Local energies of the spin-½ XXZ comb with a field along z

Each cell n ∈ ℤ has spins aₙ and bₙ of length ½ (ħ = 1), and

H = Σₙ [aˣₙaˣₙ₊₁ + aʸₙaʸₙ₊₁ + 0.25 aᶻₙaᶻₙ₊₁ + 2 (aˣₙbˣₙ + aʸₙbʸₙ) + 0.5 aᶻₙbᶻₙ − 0.5 (aᶻₙ + bᶻₙ)].

Bound the ground-state energy per cell, e, by Barta's inequality with Jastrow functions.

Bounds are rounded outwards (lower ones down, upper ones and ⟨H⟩ up). Gaps come from the printed bounds.

Turning a₁, b₂, a₃, b₄, … by π about z leaves no positive off-diagonal element. The ground state is then nonnegative, so for any ψ > 0, e is an average of the local energy Hψ/ψ per cell over configurations, and at least its minimum. A pattern lists the sites in the order a₁, b₁, a₂, … and repeats.

For ψ = 1 the local energy is −0.3125 on ↑↑, −1.0625 on ↑↓, 0.6875 on ↓↓, −0.6875 on ↑↑↑↓, −1.3125 on ↑↑↓↑, −1.6875 on ↑↓↓↑ and −71/48 on ↑↓↑↓↓↑, and a search of all patterns finds nothing lower than −1.6875.

For ψ = Πₙ u^(bᶻₙ) v^(2 aᶻₙbᶻₙ) w^(2 bᶻₙaᶻₙ₊₁), lowering aᶻₙ and raising aᶻₙ₊₁ multiplies ψ by v^(−2bᶻₙ + 2bᶻₙ₊₁) w^(−2bᶻₙ₋₁ + 2bᶻₙ); lowering aᶻₙ and raising bᶻₙ, by u w^(−2bᶻₙ₋₁ + 2aᶻₙ₊₁) (with the values before the move).

pattern | local energy | at u = 13/12, v = 11/17, w = 19/18
↑↑ | −0.3125 | −0.3125
↑↓ | −0.0625 − uw² | −1.2695
↓↑ | −0.0625 − u⁻¹w² | −1.0910
↓↓ | 0.6875 | 0.6875
↑↑↓↑ | −0.8125 − 0.5u⁻¹ | −1.2740
↑↑↓↓ | 0.0625 − 0.5v⁻²w² | −1.2681
↑↓↓↑ | −0.1875 − 0.5(u⁻¹w⁻² + v²w⁻² + uw⁻²) | −1.2758
↑↓↑↓↓↑ | −7/48 − (1/3)u⁻¹w⁻² − (1/6)(v²w⁻² + v²) − (2/3)u | −1.27662

Each piece of the local energy depends on at most five consecutive spins, so a configuration is a path through overlapping words, and the lowest is a cycle. The table shows a few, including the lowest from a search of them all, the pattern ↑↓↑↓↓↑, so e ≥ −1.2767.

A matrix-product state of bond dimension 32 gives e ≤ −1.1781. Each row below optimizes one factor for every product of z components of its type, but for the conserved total, whose factor affects only ⟨H⟩ and is tuned for that. Distances count places in the order above. The factors printed above were simplified, so a row of the same type can do better. A gap is the distance to −1.1781 as a fraction of |e| ≈ 1.1781.

products | factors | e ≥ | gap | some lowest patterns | ⟨H⟩ in ψ | time without ⟨H⟩
one site | 1 | −1.6875 | 43% | ↑↓↓↑ | −0.816 | 0.01 s
pairs, distance ≤ 1 | 3 | −1.275 | 8.2% | ↑↓, ↑↑↓↑, ↑↑↓↓ | −1.004 | 0.03 s
pairs, distance ≤ 2 | 5 | −1.217 | 3.3% | ↑↓, ↑↑↓↑↓↑, ↑↓↑↓↓↑ | −1.061 | 0.02 s
pairs, distance ≤ 3 | 7 | −1.204 | 2.2% | ↑↓, ↓↑, ↑↓↓↑ | −1.076 | 0.03 s
pairs, distance ≤ 4 | 9 | −1.200 | 1.9% | ↑↓, ↓↑, ↑↓↓↑ | −1.089 | 0.1 s
pairs, distance ≤ 5 | 11 | −1.199 | 1.8% | ↑↓, ↓↑, ↑↓↓↑ | −1.093 | 0.3 s
pairs, distance ≤ 6 | 13 | −1.197 | 1.6% | ↑↓, ↓↑, ↑↓↓↑ | not computed | 2 s
degree ≤ 4, distance ≤ 2 | 7 | −1.211 | 2.8% | ↑↓↓↑, ↑↑↑↓↓↓, ↑↓↑↓↓↑ | −1.071 | 0.05 s
degree ≤ 4, distance ≤ 3 | 15 | −1.189 | 0.93% | ↑↓, ↓↑, ↑↓↓↑ | −1.094 | 0.2 s

So local energies and that state give −1.189 ≤ e ≤ −1.1781. The lower bound comes from the optimized factors of the row “degree ≤ 4, distance ≤ 3”, by a separate certificate that is not printed. For comparison, locally translation-invariant density matrices on eight spins give e ≥ −1.18041 (0.3 s), a gap of 0.00231, which is 4.7 times narrower than the 0.0109 of local energies. Altogether, with those density matrices, −1.18041 ≤ e ≤ −1.1781.